Cutting a C₂₃H₁₇ radical with four hexagons into fragments: lower bounds in the Hubbard model

The molecule is C₂₃H₁₇, with the SMILES [CH2]c1cccc2ccc3c(C=Cc4ccccc4)cccc3c12. Its 23 carbons, numbered in that order, have one π orbital each, and the 26 bonds are 1–2–…–18, 19–20–21–22–23, 2–23, 6–23, 9–22, 10–19 and 13–18. The Hamiltonian is H = −t Σ hᵢⱼ + U Σ nᵢ↑nᵢ↓, where hᵢⱼ = Σσ (c†ᵢσ cⱼσ + h.c.) hops along a bond. Here t = 1 and U = 4, so energies are in units of t.

We bound E₀, the lowest energy of this finite lattice model with 23 π electrons, using interacting pieces of at most six atoms.

Bounds are rounded outwards (lower ones down, upper ones up), unless marked “about”. Gaps and percentages come from the printed numbers.

From above, the best determinant found gives −12.006 and a matrix-product state of bond dimension 300 gives E₀ ≤ −14.608, with a hopping energy of −25.0. For a lower bound, put xᵢ = nᵢ − 1 and qᵢ = xᵢ²/2. Since Σxᵢ = 0, the on-site terms equal 4Σqᵢ. If H is cut into pieces, E₀ is at least the sum of their lowest eigenvalues, each taken over all electron numbers N and spins S (Anderson's bound).

Start with the stars (an atom and its neighbours). A piece that lies inside a larger one is dropped. Each term is shared equally among those of the 22 pieces that contain it. Like pieces share a row.

piece | how many | N, S | energy ≥
−h₁₂ − (1/2)(h₂₃ + h₂,₂₃) + 4q₁ + (4/3)(q₂ + q₃) + q₂₃ | 1 | 4, 1 | −1.4254
−(1/2)(h₂₃ + h₃₄) + (4/3)(q₂ + q₃ + q₄) | 6 | 3, 1/2 | −0.7932
−(1/2)(h₂,₂₃ + h₆,₂₃ + h₂₂,₂₃) + (4/3)q₂ + q₆ + q₂₂ + q₂₃ | 3 | 4, 1 | −1.1430
−(1/2)(h₄₅ + h₅₆) + (4/3)(q₄ + q₅) + q₆ | 9 | 3, 1/2 | −0.8247
−(1/2)(h₅₆ + h₆₇ + h₆,₂₃) + (4/3)(q₅ + q₇) + q₆ + q₂₃ | 2 | 4, 1 | −1.1152
−(1/2)(h₁₂,₁₃ + h₁₃,₁₄ + h₁₃,₁₈) + (4/3)(q₁₂ + q₁₄ + q₁₈) + q₁₃ | 1 | 4, 1 | −1.0868

So E₀ ≥ −1.4254 − 6×0.7932 − 3×1.1430 − 9×0.8247 − 2×1.1152 − 1.0868 = −20.3531. The pieces' ground states disagree: ⟨h₂₃⟩ is 0.76 in {1, 2, 3, 23} but 1.22 in {2, 3, 4} (the symmetry-averaged trial state has 0.91), and ⟨q₂₃⟩ is 0.056 in {1, 2, 3, 23} but 0.183 in {2, 6, 22, 23} (the trial state has 0.130). Moving a little of a term to the piece where it contributes the higher energy raises the sum.

The next table tunes the shares, then adds a free-electron piece that spans the whole graph (its minimum is −Σ|one-electron levels|), and then lets overlapping pieces trade terms Sᵢ·Sⱼ, xᵢxⱼ and longer hops that cancel in the sum. A linking piece is a bond that those rings miss, with its neighbours if that makes at most six.

pieces | how many | atoms in each | equal | tuned | free piece | trades | gap/hopping energy | seconds
bonds | 26 | 2 | −33.98 | −33.86 | −25.80 | −25.80 | 45% | 4.3
stars | 22 | 3–4 | −20.36 | −17.81 | −17.81 | −17.58 | 12% | 7.2
connected triples | 36 | 3 | −22.35 | −20.32 | −19.87 | −19.83 | 21% | 17
hexagons with linking pieces | 8 | 4–6 | −18.65 | −17.26 | −17.16 | −16.92 | 9.2% | 23
connected sets of four | 57 | 4 | −22.19 | −17.25 | −17.25 | −16.64 | 8.1% | 87
bonds with all their neighbours | 25 | 4–6 | −19.94 | −16.83 | −16.83 | −16.20 | 6.4% | 78

For the bonds with all their neighbours, the three steps remove 58%, 0% and 12% of the equal shares' gap. The connected sets of four end above the hexagons with linking pieces, although the latter have up to six atoms. Without the free piece, the tuned bonds do worse than simply dropping U, which gives about −31.13.

Here is a whole certificate on the hexagons with linking pieces, with the shares from the column “free piece” rounded. One piece is left with no terms. A piece's slack is its mean in the trial state less its bound.

piece | copies | N, S | energy ≥ | slack
−h₁₂ − 0.6h₂₃ − 0.8h₂,₂₃ + 4q₁ + 4.1q₂ − 0.1q₃ + 0.8q₂₃ | 1 | 4, 1 | −1.506 | 0.208
−0.4h₂₃ − (h₃₄ + h₄₅) − 0.9h₅₆ − 0.2h₆,₂₃ − 0.1q₂ + 4.1q₃ + 4(q₄ + q₅) + 1.9q₆ + 0.2q₂₃ | 1 | 6, 0 | −2.180 | 0.275
−0.9(h₆₇ + h₈₉) − 0.6(h₆,₂₃ + h₉,₂₂ + h₂₂,₂₃) − h₇₈ + 2.1(q₆ + q₂₂) + 4(q₇ + q₈) + 2.6q₉ + 3q₂₃ | 1 | 6, 0 | −2.903 | 0.744
−0.9h₉,₁₀ − h₁₀,₁₁ − 0.6h₁₀,₁₉ − 0.4h₁₁,₁₂ + 1.3q₉ + 4.1q₁₀ + 3.4q₁₁ + 0.1(q₁₂ + q₁₉) | 1 | 5, 1/2 | −1.908 | 0.375
−0.2h₉,₂₂ − 0.4h₁₀,₁₉ − (h₁₉,₂₀ + h₂₀,₂₁) − 0.8h₂₁,₂₂ + 0.1q₉ − 0.1q₁₀ + 3.9q₁₉ + 4(q₂₀ + q₂₁) + 1.9q₂₂ | 1 | 6, 0 | −2.085 | 0.208
−0.6(h₁₁,₁₂ + h₁₃,₁₄ + h₁₃,₁₈) − h₁₂,₁₃ + 0.6q₁₁ + 3.9q₁₂ + 4.2q₁₃ + 0.4(q₁₄ + q₁₈) | 1 | 5, 1/2 | −1.776 | 0.248
−0.4(h₁₃,₁₄ + h₁₃,₁₈) − (h₁₄,₁₅ + h₁₅,₁₆ + h₁₆,₁₇ + h₁₇,₁₈) − 0.2q₁₃ + 3.6(q₁₄ + q₁₈) + 4(q₁₅ + q₁₆ + q₁₇) | 1 | 6, 0 | −3.004 | 0.087
−0.2(h₂,₂₃ + h₆,₂₃ + h₉,₂₂ + h₂₁,₂₂) − 0.1(h₅₆ + h₆₇ + h₈₉ + h₉,₁₀) − 0.4h₂₂,₂₃ | 1 | free | −1.857 | 0.465

So E₀ ≥ −1.506 − 2.180 − 2.903 − 1.908 − 2.085 − 1.776 − 3.004 − 1.857 = −17.219. The slacks add up to 2.610, which is this certificate's gap up to rounding, and 29% of that lies in the piece on {6, 7, 8, 9, 22, 23}. The best entry in the table of all the cuts gives −16.20 ≤ E₀ ≤ −14.608.